Magnetization steps of spins 1/2 on a polyhedron of 6 triangles and 6 quadrilaterals

All 11 sites have spin s = 1/2. H = Σ J Sᵢ·Sⱼ over 21 bonds:
J = 1 on the path 1–2–…–11, 1–6, 1–10, 2–6, 2–10, 3–9, 4–6, 4–8, 5–8, 7–10, 8–11, 9–11
Bound the lowest energy E(S) of each total spin. With M the total Sᶻ, which M are provably the ground state's in H − hM?

Bounds on E(S) are rounded outwards (lower ones down, upper ones up), and the largest ε is rounded up. Gaps, steps and percentages come from the printed numbers.

The polarized state has E(11/2) = 21×0.25 = 5.25. A magnon Σ uᵢS⁻ᵢ lowers this by ε if εuᵢ = Σⱼ J sⱼ(uᵢ − uⱼ). Here Σⱼ J sⱼ is 1.5 on {1,3,5,7,11}, 2 on {2,4,9} and 2.5 on {6,8,10}, which leads to ε(ε − 3/2)(ε³ − 6ε² + 11ε − 23/4)²(ε³ − (15/2)ε² + 17ε − 11) = 0. The largest ε is the top root of ε³ − (15/2)ε² + 17ε − 11, just under 3.7447. Magnons are bosons whose hard cores and SᶻSᶻ repulsion (J > 0) only raise the energy, so E(11/2 − k) ≥ 5.25 − 3.7447k, and ε is the saturation field.

For S = 5/2, split H − (81/28)M into solvable pieces, whose minima add up to a lower bound. S(A) sums the spins on the sites A, and a ⊗ b → c gives the sizes of two spins and of their sum. M′ is a piece's own M:
  (9/14) S₂·S₃ − (9/14)M′ is least at 1/2 ⊗ 1/2 → 0: (9/14)×(−3/4) − (9/14)×0 = −27/56; likewise S₃·S₄ and S₃·S₉
  (1/7) S₂·S(1,3) − (3/14)M′ is least at 1/2 ⊗ 1 → 1/2: (1/7)×(−1) − (3/14)×(1/2) = −1/4; likewise S₄·S(3,5) and S₉·S(3,11)
  (1/28) S₂·S(6,10) is least at 1/2 ⊗ 1 → 1/2: (1/28)×(−1) = −1/28; likewise S₄·S(6,8) and S₉·S(8,10)
  (3/14) S₆·S(1,5,7) − (3/7)M′ is least at 1/2 ⊗ 3/2 → 1: (3/14)×(−5/4) − (3/7)×1 = −39/56; likewise S₈·S(5,7,11) and S₁₀·S(1,7,11)
  (1/14) S₆·S(2,4,7) is least at 1/2 ⊗ 3/2 → 1: (1/14)×(−5/4) = −5/56; likewise S₈·S(4,7,9) and S₁₀·S(2,7,9)
  (3/14) S(1,2,6)² − (9/14)M′ is least at spin 1/2: (3/14)×(3/4) − (9/14)×(1/2) = −9/56; likewise S(1,2,10)², S(4,5,6)², S(4,5,8)², S(8,9,11)² and S(9,10,11)²
  (3/28) S(2,4)·S(3,6) − (3/28)M′ is least at 1 ⊗ 1 → 0: (3/28)×(−2) − (3/28)×0 = −3/14; likewise S(2,9)·S(3,10) and S(3,8)·S(4,9)
  (5/14) S(6,8)·S(4,5,7) − (15/28)M′ is least at 1 ⊗ 3/2 → 1/2: (5/14)×(−5/2) − (15/28)×(1/2) = −65/56; likewise S(6,10)·S(1,2,7) and S(8,10)·S(7,9,11)
Bonds in several pieces get their full J: 2×3/7 + 1/7 = 1 on 1–2; 3/7 + 5/14 + 3/14 = 1 on 1–6; 9/14 + 1/7 + 2×3/28 = 1 on 2–3; 3/7 + 5/14 + 3/28 + 1/14 + 1/28 = 1 on 2–6; 2×5/14 + 3/14 + 1/14 = 1 on 6–7 (and bonds equivalent by symmetry). The pieces' fields total 2×9/14 + 15/28 + 2×3/7 + 3/14 = 81/28 on 1, 5, 11; 3×9/14 + 15/28 + 3/14 + 2×3/28 = 81/28 on 2, 4, 9; 3×9/14 + 3×3/14 + 3×3/28 = 81/28 on 3; 2×9/14 + 2×15/28 + 3/7 + 3/28 = 81/28 on 6, 8, 10; 3×15/28 + 3×3/7 = 81/28 on 7. Subtract the squares' s(s+1) terms, 81/28. The sum is −3×27/56 − 3×1/4 − 3×1/28 − 3×39/56 − 3×5/56 − 6×9/56 − 3×3/14 − 3×65/56 − 81/28 = −177/14, so at M = S, E(S) ≥ −177/14 + (81/28)S.

A moment bound minimizes ⟨H⟩ requiring only ⟨O†O⟩ ≥ 0 for spin polynomials O of a given degree (at degree 3, scalars and vectors on connected sites), and that S² acts as S(S+1) in the moments used. From degree 2 it also uses two facts about a sector's lowest state: ⟨[H, Sᵢ·Sⱼ×Sₖ]⟩ = 0, and ⟨[O, [H, O]]⟩ ≥ 0 for O = Σ c Sᵢ·Sⱼ. At S = 5/2 the sizes are 16 (<0.1 s), 208 (0.2 s) and 1012 (1 s) moments. Certified bounds on E(S), with the pieces retuned for each S:
S | multiplets | magnons ≥ | pieces ≥ | degree 1 ≥ | degree 2 ≥ | degree 3 ≥ | trial ≤
9/2 | 10 | 1.505 | 1.350 | −6.064 | 1.505 | 1.505 | 1.506
7/2 | 44 | −2.240 | −2.358 | −8.800 | −1.675 | −1.655 | −1.654
5/2 | 110 | −5.985 | −5.411 | −10.753 | −4.092 | −4.053 | −4.044
3/2 | 165 | −9.729 | −6.750 | −11.137 | −5.649 | −5.627 | −5.622
1/2 | 132 | −13.474 | −6.750 | −10.507 | −5.654 | −5.531 | −5.515

Relative to the spectrum's width, about 5.25 + 5.622 = 10.872, the worst gaps to the trial energies are 73% for magnons (at S = 1/2), 13% for pieces (at S = 5/2), 70% for degree 1 (at S = 9/2), 1.3% for degree 2 (at S = 1/2) and 0.15% for degree 3 (at S = 1/2).

M = S is lowest wherever its trial energy − hS is below the lower bound − hS′ of every other spin S′. That proves these steps below saturation:
  M = 3/2 between h = 0 and −4.053 + 5.622 = 1.569
  M = 5/2 between h = −4.044 + 5.627 = 1.583 and −1.655 + 4.044 = 2.389
  M = 7/2 between h = −1.654 + 4.053 = 2.399 and 1.505 + 1.654 = 3.159
  M = 9/2 between h = 1.506 + 1.655 = 3.161 and 5.25 − 1.506 = 3.744
The widest of these, at 3/11 of the full M, spans 42% of the saturation field. With the upper and lower bounds swapped, the same test shows that S = 1/2 is never lowest at any h ≥ 0.